Classical spins with compass, Dzyaloshinskii–Moriya and Kitaev terms on the square lattice, with J₁, K₁, D₁ and K₂

The infinite square lattice consists of the integer points (x, y), with metric R² = x² + y². Each site has a classical unit vector S in three dimensions, and each pair of class 1 has the energy J₁ S·S′ + K₁(n·S)(n·S′) + D₁ n·(S×S′) and each pair of class 2 has the energy K₂ S_γS′_γ. For the separation (x, y) from S to S′, n is the shortest integer vector along (x, y, 0), and γ is the axis on which n vanishes.

class | R² | example | pairs per site
1 | 1 | (0,0) to (1,0) | 2
2 | 2 | (0,0) to (1,1) | 2

Bound the ground-state energy per site, E₀, for (J₁, K₁, D₁, K₂) = (5, −2, −1, 2), (−3, −3, −3, 1), (1, −2, −3, 3) and (−3, 4, −1, 3).

Decimal bounds are rounded outwards (lower ones down, upper ones up). Gaps come from the printed bounds.

The Luttinger–Tisza method relaxes |S| = 1 on every site to ⟨|S|²⟩ = 1 on average. The energy is then a quadratic form in Fourier modes, so E₀ ≥ min λ(k), where λ is the lowest eigenvalue of Λ = ½ Σ M e^(ik·r), summed over the separations r, with M the matrix of a bond S·MS′. Here k·r = ux + vy. The nonzero upper entries are
Λ(x,x) = J₁(cos u + cos v) + K₁ cos u
Λ(x,z) = −D₁ i sin v
Λ(y,y) = J₁(cos u + cos v) + K₁ cos v
Λ(y,z) = D₁ i sin u
Λ(z,z) = J₁(cos u + cos v) + 2K₂ cos u cos v

Symmetric points of the zone, with some exact eigenvalues, are:
k₁ = (0°, 0°): 2J₁ + K₁ (×2), 2J₁ + 2K₂
k₂ = (180°, 0°): −2K₂, −K₁, K₁
k₃ = (180°, 180°): −2J₁ − K₁ (×2), 2K₂ − 2J₁

For (5, −2, −1, 2), the largest singular value of M is √26 in class 1 and 2 in class 2, so term by term E₀ ≥ −2·√26 − 2·2 ≥ −14.20.
In floating point, λ = 8, −4, −8 at the symmetric points. The least found is −8, at k₃. A grid of N steps along each reciprocal period misses at most B(2π/N)²/8, where B sums bounds on Λ's second derivatives in those phases. With B = 20, the grids N = 8, 64, 8192 (refined only where needed, in interval arithmetic) each have the least λ = −8, and so prove E₀ ≥ −9.6, −8.025, −8.0001.
Collinear spins with periods (1,1), (1,−1), pointing along [0,−1,0] at (0,0); [0,1,0] at (1,0), have energies per site, coupling by coupling, of (−10, 2, 0, 0) and E = −8. So −8.0001 ≤ E₀ ≤ −8. Relative to the size of the upper bound, the gaps were 78% (terms) and 0.0013% (Luttinger–Tisza, all from the grid and rounding).

For (−3, −3, −3, 1), the largest singular value of M is 6 in class 1 and 1 in class 2, so term by term E₀ ≥ −2·6 − 2·1 = −14.
Here λ = −9, −3, 8 at the symmetric points. The least found is −9.0340, at k = (28.3°, 0°). With B = 16, the grids N = 8, 64, 8192 have the least λ = −9, −9.0339, −9.03395, and so prove E₀ ≥ −10.3, −9.054, −9.0340. The eigenvector there is elliptical, with axis ratio 0.28.
Noncoplanar spins, optimized in the 15-site cell with periods (1,0), (0,15) (directions not listed), have energies (−5.9770, −2.9852, −0.0477, 0.0086) and E ≤ −9.0013. So −9.0340 ≤ E₀ ≤ −9.0013. The gaps were 56% (terms) and 0.36% (Luttinger–Tisza).

For (1, −2, −3, 3), the largest singular value of M is √10 in class 1 and 3 in class 2, so term by term E₀ ≥ −2·√10 − 2·3 ≥ −12.33.
Here λ = 0, −6, 0 at the symmetric points. The least found is −6, at k₂. With B = 20, the grids N = 8, 64, 8192 each have the least λ = −6, and so prove E₀ ≥ −7.6, −6.025, −6.0001.
Collinear spins with periods (1,0), (0,2), pointing along [0,0,−1] at (0,0); [0,0,1] at (0,1), have energies (0, 0, 0, −6) and E = −6. So −6.0001 ≤ E₀ ≤ −6. The gaps were 106% (terms) and 0.0017% (Luttinger–Tisza, all from the grid and rounding).

For (−3, 4, −1, 3), the largest singular value of M is √10 in class 1 and 3 in class 2, so term by term E₀ ≥ −2·√10 − 2·3 ≥ −12.33.
Here λ = −2, −6, 2 at the symmetric points. The least found is −6, at k₂. With B = 20, the grids N = 8, 64, 8192 each have the least λ = −6, and so prove E₀ ≥ −7.6, −6.025, −6.0001.
Collinear spins with periods (1,0), (0,2), pointing along [0,0,1] at (0,0); [0,0,−1] at (0,1), have energies (0, 0, 0, −6) and E = −6. So −6.0001 ≤ E₀ ≤ −6. The gaps were 106% (terms) and 0.0017% (Luttinger–Tisza, all from the grid and rounding).